The Neumann gap of a polyomino of 13 squares

· · · A · ·
· · · B C ·
· D E F G H
I J K L · ·
· M · · · ·

With ∂ψ/∂n = 0 on the boundary of these 13 unit squares, the continuum −∇² has λ₁ = 0. Bound λ₂. Refine the bounds with high-order elements.

Bounds are rounded outwards (lower ones down, upper ones up). Widths come from the printed bounds.

Let m be the mean of ψ on a square. Over adjacent pairs, Σ(m − m′)² ≤ ∫|∇ψ|², and the variance within the squares is at most ∫|∇ψ|²/π². Adding the variances between and within them gives 1/λ₂ ≤ 1/a + 1/π², where a is the gap of the squares' graph Laplacian.

Dropping CG, JK and KL leaves a tree. Join every pair of squares by its path. By Cauchy–Schwarz, 13/a is at most the largest total length of the paths through one link.

link | smaller side | sizes | each side's summed distances to it | total length
EF | DEIJKM | 6, 7 | 10, 9 | 6×7 + 7×10 + 6×9 = 166
DE | DIJM | 4, 9 | 5, 17 | 4×9 + 9×5 + 4×17 = 149
DJ | IJM | 3, 10 | 2, 26 | 3×10 + 10×2 + 3×26 = 128
BF | ABC | 3, 10 | 2, 20 | 3×10 + 10×2 + 3×20 = 110
FG | GH | 2, 11 | 1, 22 | 2×11 + 11×1 + 2×22 = 77
IJ | I | 1, 12 | 0, 37 | 12 + 37 = 49
JM | M | 1, 12 | 0, 37 | 12 + 37 = 49
GH | H | 1, 12 | 0, 33 | 12 + 33 = 45
AB | A | 1, 12 | 0, 31 | 12 + 31 = 43
BC | C | 1, 12 | 0, 31 | 12 + 31 = 43
EK | K | 1, 12 | 0, 25 | 12 + 25 = 37
FL | L | 1, 12 | 0, 24 | 12 + 24 = 36

So a ≥ 13/166 and λ₂ ≥ 0.0776. The full Laplacian has the diagonal (1, 3, 2, 2, 3, 4, 3, 1, 1, 4, 3, 2, 1). With 0.212 taken off it, the pivots are 0.788, 1.52, 1.13, 1.79, 2.23, 2.30, 0.812, −0.443, 0.788, 1.86, 1.71, 2.15, 0.00094. Only H's is negative, so a > 0.212 and λ₂ ≥ 0.207. From above, try a bilinear ψ with these corner values:

  ·   ·   · −20 −20   ·   ·
  ·   ·   · −18 −17 −18   ·
  ·  15  11  −5 −14 −18 −21
 24  19  12   3  −7 −19 −21
 24  22  17   5   1   ·   ·
  ·  22  23   ·   ·   ·   ·

Summed from A to M, ∫|∇ψ|² = (40 + 580 + 60 + 228 + 1108 + 880 + 502 + 40 + 96 + 316 + 744 + 480 + 114)/6 = 2594/3, ∫ψ² = (12676 + 6826 + 10128 + 7422 + 1534 + 1630 + 7804 + 14062 + 17868 + 11182 + 3450 + 240 + 15924)/36 = 55373/18 and ∫ψ = 1. Without its mean, ψ gives λ₂ ≤ 0.282. On triangles of diameter h, Crouzeix–Raviart elements with Liu's correction, and conforming linear ones, give these lower and upper bounds:

h | edges | lower | upper | width/upper | time
1 | 89 | 0.225 | 0.285 | 21% | 10 ms
1/2 | 334 | 0.242 | 0.266 | 9.0% | 20 ms
1/4 | 1292 | 0.2491 | 0.2579 | 3.4% | 40 ms
1/8 | 5080 | 0.2517 | 0.2552 | 1.4% | 0.2 s (also bounding λ₃ to λ₆)

The finest mesh also proves λ₃ ≥ ρ = 0.757. For a normalized trial state u of energy Λ < ρ and a field σ with div σ = −Λu and σ·n = 0 on the walls, let η² = ∫|σ − ∇u|². Lehmann–Goerisch gives 1/λ₂ ≤ 1/Λ + ρη²/(Λ²(ρ − Λ)).

degree | triangles | η² | lower | upper Λ | width/upper | time
2 | 52 | 0.0065 | 0.2484 | 0.25793 | 3.7% | 10 ms
3 | 220, graded | 8.7×10⁻⁵ | 0.25332 | 0.25346 | 0.055% | 30 ms
4 | 388, graded | 2.4×10⁻⁶ | 0.2533869 | 0.2533906 | 0.0015% | 80 ms